Diffusion coefficient of an exclusion process with longer or concerted jumps

Each site of an infinite chain is empty (0) or holds a particle (1). Strings of adjacent sites change at these rates:
0100 ⇌ 0010: 1 both ways
0101 ⇌ 0011: 1 both ways
1100 ⇌ 1010: 1 both ways
1101 ⇌ 1011: 4 both ways
1010 ⇌ 0101: 1 both ways
In equilibrium the sites are independent, and 0, 1 have probabilities 3/4, 1/4. Particles are conserved, so there is no gap: if nothing else is conserved, hydrodynamics predicts that a wave of small wave number k relaxes at the rate Dk². Bound the Green–Kubo coefficient D.

Bounds are rounded outwards (lower ones down, upper ones up). Percentages come from the printed bounds, and the one after “at least” is rounded down.

The density is 1/4, and the particle number's variance per site is χ = 3/16. By the Varadhan–Spohn formula, Dχ is the infimum of ΣPc(d + δG)². The sum is over the forward moves, of probability P, rate c and particle displacement d, and δG is the change in any weighted count G of local patterns. G = 0 gives Dχ ≤ (27/256) + (9/256) + (9/256) + (3/256)(4) + (9/256)(4) = 93/256, so D ≤ 31/16.

Upper bounds. Let N count a pattern, with * for any site. Scaling one count optimally removes b²/A, where b = ΣPc·d·δG and A = ΣPc·δG². For G = N(1*11) − N(11*1), the flux Pc, in units of 1/65536, splits by (d, δG) as (1, −1): 1890, (1, 0): 9219, (1, 1): 2484, (1, 2): 999, (2, 0): 1521, (2, 1): 702, (2, 2): 81. The distinct gains from a pattern of up to 4 sites that contains no 0, alone or less its mirror image:
G | b | A | D ≤
N(1*11) | 135/4096 | 261/4096 | 1.847
N(1*11) − N(11*1) | 135/2048 | 0.1434 | 1.776

Lower bounds. Take other reversible rates a, of either sign, on the same moves, such that forward minus backward rates in a window equal h(window less its last site) − h(window less its first). Then ΣPa·δG = 0 for every G, and Cauchy–Schwarz gives Dχ ≥ (ΣPad)²/Σ(Pa²/c).
With each rule padded to 4 sites, take a = 2 for 0100→0010, 3 for 0101→0011, 3 for 1100→1010, 4 for 1010→0101, and otherwise 0. Then h = 2[*1*] + [*11] + 3[1*1] + [11*] − 4[111], where brackets test a pattern. So Dχ ≥ (45/64)²/(207/128), and D ≥ 75/46.
With each rule padded to 6 sites, take a = 5 for 001000→000100, 4 for 001001→000101, 4 for 101000→100100, 3 for 101001→100101, 6 for 001010→000110, 9 for 001011→000111, 5 for 101010→100110, 8 for 101011→100111, 6 for 011000→010100, 5 for 011001→010101, 9 for 111000→110100, 8 for 111001→110101, 3 for 011010→010110, 6 for 011011→010111, 6 for 111010→110110, 9 for 111011→110111, 10 for 010100→001010, 8 for 010101→001011, 8 for 110100→101010, 6 for 110101→101011. Then h = 5[**1**] − [**1*1] + [**11*] + 4[**111] + [*1**1] + 8[*1*1*] − 6[*1*11] + [*11**] − 6[*111*] + 2[*1111] + [1**1*] − [1*1**] + 2[1*1*1] − 2[1*111] − 6[11*1*] + 2[11*11] + 4[111**] − 2[111*1] + 2[1111*]. So Dχ ≥ (207/128)²/(67563/8192), and D ≥ 1.691.

Optimizing over all patterns, or all such rates, within a window:
sites | independent choices of a | D ≥ | D ≤ | seconds
2 | – | – | 1.938 | <0.01
3 | – | – | 1.938 | <0.01
4 | 3 | 1.631 | 1.776 | <0.01
5 | – | – | 1.7621 | 0.02
6 | 6 | 1.692 | 1.7596 | 0.08
7 | – | – | 1.7585 | 0.4
8 | 16 | 1.741 | 1.7581 | 1
10 | 54 | 1.7538 | – | 1

So 1.7538 ≤ D ≤ 1.7581, a width of 0.24% of the upper bound. The uncorrelated estimate G = 0 is too high by at least 10%. With the same rates at other densities (a on 8 sites, G on 7):
density | bound from G = 0 | D ≥ | D ≤
1/28 | 1.142 | 1.136 | 1.137
1/10 | 1.390 | 1.351 | 1.353
1/2 | 2.750 | 2.314 | 2.380
3/4 | 3.438 | 3.152 | 3.204